Nine spin-polarized fermions on Haldane's sphere at 2l = 16 with Gaussian repulsion

N = 9 spin-polarized fermions share the 17 orbitals of one Landau level on a sphere, a finite shell with l = 8. That is the value 2l = (7/3) N − 5 of Jain's ν = 3/7 state. With n_m the number of pairs of angular momentum 2l − m (m odd), and Haldane's pseudopotentials V_m as coefficients,
H = 0.494 n₁ + 0.257 n₃ + 0.141 n₅ + 0.083 n₇ + 0.052 n₉ + 0.036 n₁₁ + 0.028 n₁₃ + 0.024 n₁₅.
These are the rounded values for exp(−r²/8) in the n = 0 Landau level, with r the chord in magnetic lengths ℓ and radius √8. There is no neutralizing background. Bound the ground-state energy E.

Bounds are rounded outwards (lower ones down, upper ones up), and the certificate's constant down. Gaps come from the printed numbers.

The 8 numbers n_m ≥ 0 sum to 36. Spread evenly over the pair states they give 7.549, the mean energy of all 24,310 states. The occupations 01111000001111100 of the L_z orbitals give E ≤ 6.810. An unrestricted determinant (0.2 s) gives E ≤ 6.731. The best vector in 910 occupation states (40 ms) gives E ≤ 6.458. Gaps to the best upper bound are given as shares of the 1.091 gained below that mean.

Minimizing ⟨H⟩ over mean n_m, under conditions that every state obeys, bounds E from below. The rank-k density multipole has the square G_k = 9 + 2 Σ R_k(m) n_m ≥ 0, where the 6j symbol in R_k(m) = 17(−1)^m{8 8 16−m; 8 8 k} makes it a polynomial in x = (16 − m)(17 − m)/144 − 1: R₁ = x, R₂ = (144 x² + x − 48)/95. The eight holes form h_m = n_m − (1/17) w_m ≥ 0 pairs in a channel of w_m states, so n₁ ≥ 31/17, n₃ ≥ 27/17, n₅ ≥ 23/17 and so on.
With G₁ alone, the minimum 4.777 has n₅ = 216/7 and n₇ = 36/7, where R₁ ≈ −0.083, −0.375 and G₁ = 0. Dually, with rounded multipliers, every V_m ≥ 0.1575 + 0.1989 R₁, and Σ R_k n_m ≥ −4.5, so E ≥ 36·0.1575 − 4.5·0.1989 ≥ 4.774.
With G₁ and G₂ alone, the minimum 6.060 has n₃ ≈ 16.61, n₅ ≈ 11.34 and n₁₅ ≈ 8.05, where R₂ ≈ −0.397, −0.496, 0.958 and G₁ = G₂ = 0. Dually, again with rounded multipliers, every V_m ≥ 0.2197 + 0.3034 R₁ + 0.1079 R₂, so E ≥ 36·0.2197 − 4.5·0.4113 ≥ 6.058.
With G₁, …, G₃ alone, the minimum 6.282 has n₁ ≈ 1.07, n₃ ≈ 19.67, n₉ ≈ 9.27 and n₁₁ ≈ 5.99, where R₃ ≈ −0.246, −0.373, 0.360, −0.039 and G₁ = G₂ = G₃ = 0.
With G₁, …, G₈ alone, the minimum 6.287 has n₁ ≈ 1.31, n₃ ≈ 18.71, n₅ ≈ 1.04, n₇ ≈ 0.616, n₉ ≈ 7.47 and n₁₁ ≈ 6.85, where R₈ ≈ −0.095, −0.354, 0.319, −0.291, 0.156, 0.136 and G₁ = G₂ = G₃ = G₇ = G₈ = 0.
Each row gives the bound, and the multipole that its minimum violates most, both from unrounded n_m.
conditions | E ≥ | gap | worst multipole | time
G_k, k ≤ 1 | 4.777 | 154% | G₂ = −25 | <1 ms
G_k, k ≤ 2 | 6.060 | 36% | G₃ = −16 | <1 ms
G_k, k ≤ 3 | 6.282 | 16% | G₉ = −4.6 | <1 ms
G_k, k ≤ 4 | 6.282 | 16% | G₉ = −4.6 | <1 ms
G_k, k ≤ 5 | 6.282 | 16% | G₉ = −4.6 | <1 ms
G_k, k ≤ 6 | 6.282 | 16% | G₉ = −4.6 | <1 ms
G_k, k ≤ 8 | 6.287 | 16% | G₉ = −5.2 | <1 ms
G_k, k ≤ 10 | 6.305 | 14% | all ≥ 0 | 1 ms
all G_k, holes | 6.306 | 14% | all ≥ 0 | 2 ms
Onsager's choice, subtracting the potential's own multipole expansion, gives 6.246 (gap 19%).

A rounded certificate for the full linear program subtracts
0.1733 G₁ + 0.0779 G₂ + 0.0162 G₃ + 0.0006 G₈ + 0.0042 G₉ + 0.0034 G₁₀ + 0.003 h₁₅
from H, leaving the constant −2.47988 and pair energies ≥ 0.24403. So E ≥ 36·0.24403 − 2.47988 ≥ 6.305. The best trial state's excess of 0.153 over that sits, by unrounded values, in G₂ (54%), G₃ (32%), G₁₀ (6%) and G₉ (5%), with the other 3% in smaller terms. The unrounded certificate, which isn't printed, proves the stronger 6.306.

For cubic O, O†O + OO† has no three-body part, so it constrains the n_m too. Its positivity for O = a†a†a† (T1: 19 blocks up to 3×3, 40 ms) gives 6.402 (gap 5.1%). Adding O = a†a†a (T2: 23 blocks up to 8×8, 0.1 s) gives 6.435 (gap 2.1%). In all, 6.435 ≤ E ≤ 6.458, with the lower bound from the run with T2, whose own certificate isn't printed.

The mean n_m at each optimum, and the structure factor from all the unrounded n_m (uncertified):
m | x | spread evenly | linear program | + T1, T2 | best trial
1 | 0.67 | 8.21 | 2.14 | 3.76 | 3.90
3 | 0.26 | 7.15 | 15.47 | 11.65 | 11.44
5 | −0.08 | 6.09 | 4.20 | 5.79 | 5.80
7 | −0.38 | 5.03 | 2.22 | 3.94 | 4.04
9 | −0.61 | 3.97 | 5.33 | 4.61 | 4.50
11 | −0.79 | 2.91 | 4.22 | 3.76 | 3.75
13 | −0.92 | 1.85 | 2.24 | 1.93 | 1.97
15 | −0.99 | 0.79 | 0.18 | 0.56 | 0.60
G_k/9 for k = 1, …, 12, linear program: 0, 0, 0, 0.86, 2.33, 1.17, 0.41, 0, 0, 0, 0.43, 0.78.
+ T1, T2: 0.00, 0.09, 0.34, 0.88, 1.55, 0.92, 0.51, 0.30, 0.21, 0.25, 0.41, 0.57.
Best trial: 0.00, 0.12, 0.34, 0.88, 1.50, 0.91, 0.52, 0.31, 0.22, 0.27, 0.41, 0.55.

Adding ⟨H⟩ ≤ 6.458 and extremizing each quantity proves that every ground state has 3.66 ≤ ⟨n₁⟩ ≤ 4.45, 9.75 ≤ ⟨n₃⟩ ≤ 12.30, 8.04 ≤ ⟨G₅⟩ ≤ 16.65 and G₁ ≤ 0.174. As L(L + 1) = 72 G₁, its angular momentum is L ≤ 3, out of a possible 36.